Barta's bound for the XXZ model on a 16-site fragment of the simple cubic lattice

For 16 spins 1/2, H = Σ (SᵢˣSⱼˣ + SᵢʸSⱼʸ + 0.5 SᵢᶻSⱼᶻ) over 24 bonds: 1–5, 2–3, 2–4, 2–9, 3–5, 3–10, 4–5, 4–6, 4–11, 5–7, 5–12, 6–7, 7–13, 8–10, 9–10, 9–11, 9–14, 10–12, 10–15, 11–12, 12–13, 12–16, 14–15, 15–16. Bound the lowest energy E with total Sᶻ = 0, and the step from E to the lowest energy with Sᶻ = 1.

Bounds are rounded outwards (lower ones down, upper ones up) unless marked “about”, and the stars' minima are rounded down. Errors and the step's range come from the printed bounds.

Rotating the sublattice {1,3,4,7,8,9,12,15} by π about z (Marshall) makes every exchange element −1/2, so E ≥ min Hψ/ψ for any ψ > 0 on the 12,870 configurations with 8 spins down. If a counts antiparallel bonds, ψ = 1 has Hψ/ψ = 3 − 0.75a. As a is at most 24 and averages 24×2×8×8/(16×15) = 64/5, −15 ≤ E ≤ −6.600.

Take ψ = tᵃ with t = 1.16. Exchanging an antiparallel bond's spins adds −½t^(the change in a) to the diagonal energy. The worst configuration at each a:
a | configurations | down spins of the worst | Hψ/ψ
24 | 2 | {1,3,4,7,8,9,12,15} | −3 − ½(4t⁻³ + 5t⁻⁴ + 6t⁻⁵ + 5t⁻⁶ + 2t⁻⁷ + 2t⁻⁸) ≥ −8.776
21 | 24 | {1,3,4,8,9,12,13,15} | −2.25 − ½(t³ + 2t⁻² + 3t⁻³ + 6t⁻⁴ + 5t⁻⁵ + 3t⁻⁶ + t⁻⁷) ≥ −8.375
20 | 26 | {3,4,5,7,8,9,12,15} | −2 − ½(t⁴ + 2t⁻¹ + 2t⁻² + 6t⁻³ + 4t⁻⁴ + 2t⁻⁵ + 2t⁻⁶ + t⁻⁷) ≥ −8.601
19 | 48 | {3,5,6,8,9,11,13,15} | −1.75 − ½(2 + 4t⁻¹ + 6t⁻² + 5t⁻³ + 2t⁻⁴) ≥ −8.858
18 | 186 | {2,4,5,7,8,9,12,15} | −1.5 − ½(3t² + 1 + 3t⁻¹ + 2t⁻² + 6t⁻³ + 3t⁻⁴) ≥ −8.806
17 | 396 | {1,2,6,7,10,11,12,15} | −1.25 − ½(t + 6 + 7t⁻¹ + t⁻² + 2t⁻³) ≥ −8.860
16 | 720 | {1,3,4,6,9,10,13,15} | −1 − ½(t⁴ + t² + 3t + 2 + 5t⁻¹ + 2t⁻² + 2t⁻³) ≥ −8.858
15 | 1316 | {1,3,6,9,10,11,13,15} | −0.75 − ½(4t² + 3t + 4 + 4t⁻¹) ≥ −8.906
14 | 1980 | {1,3,6,7,9,10,11,15} | −0.5 − ½(t⁴ + 3t² + 4t + 5 + t⁻¹) ≥ −8.675
13 | 2316 | {1,2,3,6,9,10,13,15} | −0.25 − ½(2t⁴ + 2t³ + 2t² + 2t + 2 + 3t⁻¹) ≥ −8.421
12 | 2170 | {3,5,7,9,10,11,12,14} | −½(4t³ + 4t² + 3t + t⁻¹) ≥ −7.985
11 | 1816 | {1,6,8…13} | 0.25 − ½(3t⁴ + 3t³ + 2t² + t + 1 + t⁻¹) ≥ −7.664
10 | 1098 | {1,2,4,8,9,11,13,14} | 0.5 − ½(t⁵ + 2t⁴ + 2t³ + 3t² + 2t) ≥ −7.101
9 | 500 | {1,8…14} | 0.75 − ½(2t⁵ + 2t⁴ + 2t³ + 2t² + t) ≥ −6.648
8 | 200 | {1,2,4,6,8,9,11,14} | 1 − ½(t⁶ + 2t⁵ + t⁴ + 2t³ + 2t²) ≥ −6.131
7 | 60 | {1,3,5,7,8,10,12,13} | 1.25 − ½(t⁷ + t⁵ + 3t⁴ + 2t³) ≥ −5.491
6 | 8 | {1…8} | 1.5 − ½(t⁸ + 2t⁵ + t⁴ + t³ + t²) ≥ −4.599
5 | 4 | {1…7,13} | 1.75 − ½(2t⁶ + 2t⁵ + t³) ≥ −3.568
So E ≥ −8.906. Raising t worsens the row a = 15, and lowering it a = 17. Numerically, those values of a hold 17% and 13% of the true state's weight.

For comparison, a star of d bonds with Sᶻ = m has its lowest level at −Δ/4 − ½√((d+1)²/4 + (Δ² − 1)m²) if |m| ≤ (d − 1)/2, where Δ = 0.5 is the zz coupling. Its polarized states, at Δd/4, lie higher. H is the sum of the stars of 2, 3 and 5 bonds around {2,5,6,10,11,13,14,16}, with the minima −0.125 − ½√(1.5² − 0.75×0.5²), −0.125 − 4/4 and −0.125 − 6/4, so E ≥ −4×0.844 − 2×1.125 − 2×1.625 = −8.876.

The eigenvector certifies −7.62477 ≤ E ≤ −7.62476. Barta's and Rayleigh's bounds, each optimized, with parameters counted after symmetry and errors relative to that upper end:
  tᵃ (1 parameter): −8.892 (17%) and −7.439 (2.4%)
  a factor per bond (13 parameters, 0.2 s): −8.342 (9.4%) and −7.537 (1.2%)
  + pairs at distance 2 (36 parameters, 0.5 s): −8.051 (5.6%) and −7.596 (0.38%)
  + all pairs (56 parameters, 1 s): −7.923 (3.9%) and −7.610 (0.19%)
Rayleigh's best t is about 1.226, and at its unrounded value Barta's bound is about −9.3.

With 7 spins down, such functions give [−7.851, −7.489]. So by them alone the step lies between −7.851 + 7.61 = −0.241 and −7.489 + 7.923 = 0.434, which doesn't even show its sign. That sector's eigenvector certifies [−7.50586, −7.50585], and the two eigenvectors narrow the difference to [0.1189, 0.11892].